Delsarte–Yudin and Cohn–Woo three-point bounds for 27 particles on the sphere S⁸ with the softened repulsion 1/(r² + 0.5)²

N = 27 classical particles lie on the unit sphere in ℝ⁹, and r is the chord between two. The energy E sums 1/(r² + 0.5)² over all 351 pairs, and E₀ is its minimum.

Bounds are rounded outwards (lower ones down, upper ones up). The percentages that pairs and triples leave or close come from the printed bounds.

With t = x·y = 1 − r²/2, a pair has f(t) = 1/(2.5 − 2t)². The zonal polynomials of S⁸ are P₁ = t, P₂ = (9t² − 1)/8, P₃ = (11t³ − 3t)/8, P₄ = (143t⁴ − 66t² + 3)/80, … By the addition theorem, each structure factor S_k = 1 + (2/27) Σ_pairs P_k(t) is a sum of squares. For h = Σ c_k P_k,
E = 364.5 c₀ − 13.5 h(1) + Σ_pairs (f − h) + 13.5 Σ_(k≥1) c_k S_k,
so E₀ ≥ 364.5 c₀ − 13.5 h(1) if h ≤ f and c₁, c₂, … ≥ 0.

Where should h touch f? The uniform moments are ⟨t^j⟩ = 0, 1/9, 0, 1/33, … If S₁ to S_m vanished, a particle's 26 partners would have Σ t^j = 27⟨t^j⟩ − 1 = −1, 2, −1, −2/11, … up to j = m. Rule m, the Gauss or Radau quadrature for these sums, puts w partners at each root t of a polynomial. As f's derivatives are nonnegative, its Hermite interpolant there is an h ≤ f. Each has c_k ≥ 0, and proves E₀ ≥ 13.5 Σ w f. The last column is the rule's own 1 + Σ w P_(m+1)(t), which no real configuration can make negative. All entries are calculated from the unrounded t and w.
m | polynomial | t (w) | f(t) | lower bound | S_(m+1)
1 | 26t + 1 | −1/26 (26) | 0.1506 | 52.85 | −2.2
2 | (t + 1)(25t − 1) | −1 (1.96), 1/25 (24.04) | 0.04938, 0.1708 | 56.72 | −1.3
3 | 17t² + 8t − 1 | −0.573 (5.43), 0.103 (20.57) | 0.07521, 0.1899 | 58.251 | 1.4
At m = 4, the rule has a root outside (−1, 1). Rule 3 has S₅ = 1.6, S₆ = 0.69, S₇ = 0.78, S₈ = 1.1, S₉ = 1.1, and nothing negative up to k = 16, so by duality those degrees add nothing.

For an explicit h of degree 3, round the nodes to −0.6, −0.6, 0.1, 0.1 (doubled where h is tangent). Calculated unrounded and shown to 5 decimals, f's divided differences are
order 0: 0.07305, 0.07305, 0.18904, 0.18904
order 1: 0.07897, 0.1657, 0.32876
order 2: 0.1239, 0.23294
order 3: 0.15577
h = 0.07305 + 0.07897(t + 0.6) + 0.1239(t + 0.6)² + 0.15577(t + 0.6)²(t − 0.1)
= 0.15942 + 0.26504t + 0.29525t² + 0.15577t³
= 0.19223 + 0.30752 P₁ + 0.26244 P₂ + 0.11329 P₃.
Here f − h = (t + 0.6)²(t − 0.1)² f⁽⁴⁾(ξ)/24 ≥ 0, h(1) = 0.87548 and E₀ ≥ 58.24.

Could real particles follow rule 3? Call its shells A, B. The polynomials ℓ_a = Σ ℓ_ak P_k that are 1 on shell a and 0 on the others are 0.1518 − 1.4797 P₁, 0.8482 + 1.4797 P₁. Sums of their products would be uniform averages, so a pair in shell c, at t, would carry 27 Σ ℓ_ak ℓ_bk P_k(t)/n_k − ℓ_a(1)δ_bc − ℓ_b(1)δ_ac triangles with the other sides a and b, where n_k = 1, 9 counts harmonics. The table uses the unrounded t and ℓ.
ab on c | Gram determinant | count
AA on A | −0.362 | −0.487
AB on A | 0.4 | 4.914
BB on A | 0.638 | 15.658
AA on B | 0.4 | 1.297
AB on B | 0.638 | 4.131
BB on B | 0.971 | 15.441
The count is negative for AA on A. About one particle, each of its B partners would see others at azimuthal cosines −0.59 (×4.131), 0.093 (×15.441), so (from the unrounded values) their structure factors on S⁷ would start 0, 0, 0.23, 1.39, 1.57, 0.65.

For three distinct particles x, y, z let u = x·y, v = x·z, p = y·z − uv and q = (1 − u²)(1 − v²). The zonal polynomials of the azimuths about x become Q₀ = 1, Q₁ = p, Q₂ = (8p² − q)/7, Q₃ = (10p³ − 3pq)/7, Q₄ = (40p⁴ − 20p²q + q²)/21, Q₅ = (56p⁵ − 40p³q + 5pq²)/21, … Averaged over triples, M_k[i, j] = 25⟨u^i v^j Q_k⟩ + ⟨u^(i+j) (1 − u²)^k⟩ is positive semidefinite, by the same addition theorem, and the Gram determinant requires q ≥ p². A semidefinite program adds this up to total degree D, and interval arithmetic verifies its bound.
D | moments | nearest shells t (w) with w > 0.06, uncertified | lower bound | seconds
6 | 22 | −1 (0.1), −0.56 (5.2), −0.01 (3.3), 0.12 (17.4) | 58.318 | 0.1
8 | 40 | −0.65 (3.5), −0.24 (3.6), 0.11 (18.5), 0.42 (0.3) | 58.528 | 0.4
10 | 66 | −0.66 (2.7), −0.53 (1.5), −0.01 (12.3), 0.19 (9.4) | 58.565 | 1.4
12 | 101 | −0.62 (4.3), 0 (13.2), 0.2 (8.5) | 58.568 | 6.1
14 | 146 | −0.62 (4.3), 0 (13.2), 0.2 (8.5) | no gain | 4.2
16 | 203 | −0.62 (4.3), 0 (13.2), 0.2 (8.5) | no gain | 13

The best of 1000 numerical descents has, numerically, 4 kinds of site (10 + 8 + 5 + 4), with t from −0.777 to 0.255. Its verified energy gives 58.568 ≤ E₀ ≤ 58.679. Random positions average 73.64, so the correlation energy (the amount that the upper bound saves) is 14.96. Pairs alone leave 2.9% of the correlation energy. Triples close 15.7% of that at D = 6, 64.7% at D = 8, 73.4% at D = 10, 74.1% at D = 12, 74.1% at D = 14 and 74.1% at D = 16, leaving 0.74%.

At D = 8 the gain over pairs (uncertified) falls to 51% without M₀, 26% without M₁ and 59% without M₂. It stays above 95% without any one of q ≥ p², M₃ and M₄. At D = 12, S₁ to S₅ are 0, 0.0016, 0.041, 1.5, 1.4 in the relaxed optimum (where 0 means under 10⁻⁴) and 1.4×10⁻⁶, 0.0093, 0.073, 1.5, 1.3 in the trial. On the trial, the certificate's slack comes from penalized triangles (55%), M₂ (24%), M₁ (17%) and smaller terms (4%). No pair's slack can exceed the gap, so interval bounds on it show that a ground state has every r ≥ 0.65.